A moment bootstrap for the Hubbard model with exchange on the two-leg ladder at n = 2/3

Spin-½ electrons move on an infinite one-dimensional lattice with sites A and B in each cell. Each cell's bonds, with the far end's cell offset in brackets, are of two types:
  α (legs): A–A(1), B–B(1), with t = 1, J = 1
  β (rungs): A–B, with t = 0.5, J = 0.25
Each site has three bonds.

  H = Σ_bonds [−t T_ij + J S_i·S_j] + Σ_sites U d_i,

with T_ij = Σ_σ (c†_iσ c_jσ + h.c.), n_i = n_i↑ + n_i↓, d_i = n_i↑ n_i↓ and S_i the spin at i. Here U = 2. There are n = 2/3 electrons per site, or 4/3 per cell, and e is the ground-state energy per site. Which families of operators raise the lower bound on e most?

Bounds on e are rounded outwards (lower ones down, upper ones up). Gaps and percentages come from the rounded bounds.

For any operators O_a, the matrix ⟨O_a† O_b⟩ is positive semidefinite. The expectation values (moments) of a ground state averaged over the symmetries of H obey this. So the least energy of all symmetric moments that do, and that have the given density, is a lower bound, which a sum of squares certifies. Sites are named by position, so B1 is site B of cell 1. The equation of motion
  [c↑(A1), H] = −[c↑(A0) + c↑(A2)] + 2 n↓(A1) c↑(A1) − 0.5 c↑(B1) + 0.5([S(A0) + S(A2)]·σ c(A1))↑ + 0.125(S(B1)·σ c(A1))↑
suggests which O to try, with σ the Pauli matrices.

Positive density matrices on single bonds, kept throughout, give e ≥ −1.7289. At that optimum the amplitudes g = ⟨c†_i↑ c_j↑⟩ around a site have Σg² = 2 × 0.3086² + 0.3278² ≈ 0.298, above Pauli's limit ⟨n↑⟩(1 − ⟨n↑⟩) = 0.333 × 0.667 ≈ 0.222. Operators are taken from windows: those of radius 0 to 3, counted in bonds, around the sites A0 A1 hold 2, 6, 10 and 14 sites. Taking as O every c_i and c†_i in the largest window gives −1.5119. That optimum has Σg² = 2 × 0.234² + 0.191² ≈ 0.146. The site is empty, spin up, spin down or doubly occupied with probabilities 0.381, 0.2855, 0.2855 and 0.048, for which Cauchy–Schwarz allows 0.2855(√0.381 + √0.048)² ≈ 0.200. Adding b_iσ = (2n_i,−σ − 1)c_iσ gives −1.3197. With windows of radius 0, 1, 2 and 3 this bound is −1.7289, −1.3796, −1.3508 and −1.3197.

Upper bounds come from trial states. Uncorrelated sites, filled at random so as to minimize just the on-site terms, have energy 0. A Hartree–Fock state with no appreciable local spins and about equal densities on all sites gives e ≤ −1.0339. Matrix-product states of bond dimension 16, 40 and 100 give e ≤ −1.0394, −1.0870 and −1.1046. A gap is the distance from a lower bound to −1.1046, relative to the energy 1.1046 gained over the uncorrelated sites.

Each round now tries every remaining family and keeps the best. One-site operators fill the window of radius 2, and the others that of radius 1, which has 6 bonds. Here a pair i, j is a bond; a triple i, j, k is any three connected sites; l is two bonds from i; ñ_i = n_i − 1. Adjoints and all spin components are included. The 4-site ρ is the density matrix of the sites A0 B0 A1 B1. A ground state also has ⟨[H, O]⟩ = 0, which is tried for number-conserving O of low degree whose equation needs no new moments. Each entry is the rise of the rounded lower bound, in percent of the distance 0.2151 from −1.3197 to the upper bound, and 0 stands for anything under 0.05.
family | new moments at first | round 1 | round 2 | round 3 | round 4 | round 5 | round 6
{n_i, n_i², S_i, c†_i c_j} | 83 | 29.8 | 0.2 | 0.3 | 0 | 0 | 0
{c_i c_i, c_i c_j} | 31 | 0 | 0 | 0 | 0 | 0 | 0
ñ_i c_j | 69 | 3.4 | 3.3 | kept | kept | kept | kept
S_i c_j | 82 | 57.9 | kept | kept | kept | kept | kept
c†_i c_j c_j | 69 | 1.4 | 2.1 | 1.6 | 1.8 | kept | kept
ñ_i ñ_j c_k | 341 | 0 | 0 | 0.1 | 0.1 | 0.1 | 0.1
c_i c_j c_k | 102 | 0 | 0 | 0.8 | 0.3 | 0.2 | kept
c†_i c_l | 36 | 0 | 0 | 0 | 0 | 0 | 0
c_i c_l | 20 | 0 | 0 | 0 | 0 | 0 | 0
4-site ρ | 275 | 21.5 | 2.0 | 1.7 | kept | kept | kept
⟨[H, O]⟩ = 0 | 0 | no equations | no equations | no equations | 0 | 0.1 | 0.5
Once ñ_i c_j is in, the gain from c_i c_j c_k grows from 0% to 0.8%. Most of what {n_i, n_i², S_i, c†_i c_j} offered in round 1 is also supplied by S_i c_j. Most of what 4-site ρ offered in round 1 is also supplied by S_i c_j.

In the ladder each row adds to those above it. The last columns are some uncertified means at one optimum. Sums and limits use their unrounded values.
added | moments | largest matrix | seconds for this solve alone | lower bound | gap | d_i | T_ij on α | S_i·S_j on α | T_ij on β | S_i·S_j on β | Σg² | its Cauchy–Schwarz limit
bonds only | 18 | 4 | <0.1 | −1.7289 | 57% | 0.104 | 1.234 | −0.345 | 1.311 | −0.235 | 0.298 | 0.222
c_i | 30 | 14 | <0.1 | −1.5119 | 37% | 0.048 | 0.934 | −0.428 | 0.765 | −0.428 | 0.146 | 0.200
b_i | 54 | 28 | <0.1 | −1.3197 | 19% | 0.057 | 0.964 | −0.319 | 0.428 | −0.349 | 0.128 | 0.206
S_i c_j | 136 | 40 | <0.1 | −1.1951 | 8.2% | 0.047 | 1.003 | −0.186 | 0.373 | −0.064 | 0.134 | 0.199
ñ_i c_j | 225 | 52 | 0.1 | −1.1881 | 7.6% | 0.049 | 1.011 | −0.180 | 0.352 | −0.063 | 0.135 | 0.200
4-site ρ | 463 | 52 | 0.4 | −1.1845 | 7.2% | 0.049 | 1.014 | −0.178 | 0.348 | −0.037 | 0.136 | 0.201
c†_i c_j c_j | 549 | 64 | 0.5 | −1.1806 | 6.9% | 0.051 | 1.011 | −0.176 | 0.358 | −0.037 | 0.136 | 0.202
c_i c_j c_k | 601 | 64 | 1 | −1.1802 | 6.8% | 0.051 | 1.011 | −0.176 | 0.357 | −0.037 | 0.136 | 0.202
⟨[H, O]⟩ = 0 | 601 | 64 | 1 | −1.1792 | 6.8% | 0.053 | 1.018 | −0.174 | 0.355 | −0.037 | 0.137 | 0.204
all the others at once | 1081 | 88 | 3 | −1.1751 | 6.4% | 0.054 | 1.019 | −0.172 | 0.348 | −0.038 | 0.137 | 0.204
A spin with three neighbours has Σ_j S_i·S_j ≥ −1.25. In the row 'b_i', a site holds a spin with probability 0.553, which allows −0.691, yet the sum is −0.986. The later rows respect this to 0.01.

From the bound −1.1792 after round 6, leaving out c_i costs 0.1453; S_i c_j costs 0.0853; b_i costs 0.0341; ñ_i c_j costs 0.0068; c†_i c_j c_j costs 0.0046; 4-site ρ costs 0.0031; c_i c_j c_k costs 0.0012; ⟨[H, O]⟩ = 0 costs 0.0010.

The gap 0.0705 of the best bound splits among the terms of H by the difference of their uncertified means:
term | coefficient per site | mean in the bound | in the best trial state | part of the gap
d_i | 2 | 0.0541 | 0.0577 | 0.0072
T_ij on α bonds | −1 | 1.0192 | 0.9915 | 0.0277
S_i·S_j on α bonds | 1 | −0.1725 | −0.1494 | 0.0231
T_ij on β bonds | −0.25 | 0.3475 | 0.3059 | 0.0104
S_i·S_j on β bonds | 0.125 | −0.0375 | −0.0216 | 0.0020
These approximate parts add up to 0.0704.

Result: −1.1751 ≤ e ≤ −1.1046, a gap of 6.4%. The best mean-field energy found, −1.0339, is too high by 0.0707 to 0.1412.